Lattice gas on a chain with the infinite-range repulsion 64(1/2)ʳ, altered at short range

Each site of an infinite chain holds at most one classical particle, and every pair at distance r costs V(r) = 64(1/2)ʳ, except that V(2) = 4 and V(4) = 16. Bound the least energy per site, E₀, over all configurations of density θ = 2/9, 1/3, 4/9 or 5/7.

Bounds, including those on the terms of a sum, are rounded outwards (lower ones down, upper ones up). Gaps come from the printed bounds.

Number the particles along the chain. The distance from one to its k-th successor is an integer with mean k/θ. If a potential U is convex, Jensen's inequality says that it costs least when that distance takes only the two nearest integers. Summing over k gives Hubbard's lower bound.

Here V = 32, 4, 8, 16, 2, 1, … is not convex, as its second difference is −22 at r = 4. The greatest convex U below V differs from it in U(3) = 13/4, U(4) = 5/2 and U(5) = 7/4.

Another bound treats distances below R exactly, by a linear program over the frequencies of R-site windows. The positive tail can be dropped, or kept as a convex potential by extending it linearly inwards. For R = 5 the extension is 6, 5, 4 and 3 at r = 1, 2, 3 and 4, which leaves 26, −1, 4 and 13 for the windows. Hubbard's bound on the convex part is then added to theirs.

At θ = 2/9, k = 1 to 2 cost at least (U(4) + U(5))/2 = 2.125 and U(9) = 0.125 per particle. Each further 2 in k adds 9 to the distances, and all those terms add at least 0.00611. The sum, times θ, gives E₀ ≥ 0.50135. The most even pattern, 100010000 repeated, has E ≤ 2.02914. Domains that repeat 10100000100000 on 7/9 and 10100000 on 2/9 of the chain do better, with E ≤ 0.51738. So Hubbard's bound leaves a gap of 3.1% of that energy. The table gives the lower bounds from windows, with their gaps.

R | tail dropped | tail kept
5 | 0.14814 (71%) | 0.47358 (8.5%)
6 | 0.33333 (36%) | 0.50135 (3.1%)
8 | 0.47222 (8.7%) | 0.50135 (3.1%)
10 | 0.51388 (0.68%) | 0.51524 (0.41%)

So 0.51524 ≤ E₀ ≤ 0.51738.

At θ = 1/3, k = 1 costs at least U(3) = 3.25 per particle. Each further step in k adds 3 to the distances, and all those terms add at least 1.1428. The sum, times θ, gives E₀ ≥ 1.4642. The most even pattern, 100 repeated, has E ≤ 3.0477. Repeating 101001010000 does better, with E ≤ 1.9854. So Hubbard's bound leaves a gap of 26%.

R | tail dropped | tail kept
5 | 1.3333 (33%) | 1.8809 (5.3%)
6 | 1.8333 (7.7%) | 1.9642 (1.1%)
8 | 1.9583 (1.4%) | 1.9747 (0.54%)
10 | 1.9687 (0.84%) | 1.9851 (0.015%)

So 1.9851 ≤ E₀ ≤ 1.9854.

At θ = 4/9, k = 1 to 4 cost at least (3U(2) + U(3))/4 = 3.8125, (U(4) + U(5))/2 = 2.125, (U(6) + 3U(7))/4 = 0.625 and U(9) = 0.125 per particle. Each further 4 in k adds 9 to the distances, and all those terms add at least 0.0347. The sum, times θ, gives E₀ ≥ 2.9876. The most even pattern, 101010100 repeated, has E ≤ 6.5710. Repeating 110100101001010010 does better, with E ≤ 5.9762. So Hubbard's bound leaves a gap of 50%.

R | tail dropped | tail kept
5 | 4.8888 (18%) | 5.9043 (1.2%)
6 | 5.6666 (5.2%) | 5.9321 (0.74%)
8 | 5.8611 (1.9%) | 5.9598 (0.27%)
10 | 5.9444 (0.53%) | 5.9737 (0.042%)

So 5.9737 ≤ E₀ ≤ 5.9762.

At θ = 5/7, k = 1 to 5 cost at least (3U(1) + 2U(2))/5 = 20.8, (U(2) + 4U(3))/5 = 3.4, (4U(4) + U(5))/5 = 2.35, (2U(5) + 3U(6))/5 = 1.3 and U(7) = 0.5 per particle. Each further 5 in k adds 7 to the distances, and all those terms add at least 0.320. The sum, times θ, gives E₀ ≥ 20.478. The most even pattern, 1110110 repeated, has E ≤ 31.015. Repeating 1111010 does better, with E ≤ 28.450. So Hubbard's bound leaves a gap of 28%.

R | tail dropped | tail kept
5 | 26.285 (7.6%) | 28.443 (0.025%)
6 | 27.428 (3.6%) | 28.443 (0.025%)
8 | 28.214 (0.83%) | 28.443 (0.025%)
10 | 28.392 (0.20%) | 28.447 (0.011%)

So 28.447 ≤ E₀ ≤ 28.450.

The linear programs took 0.6 s.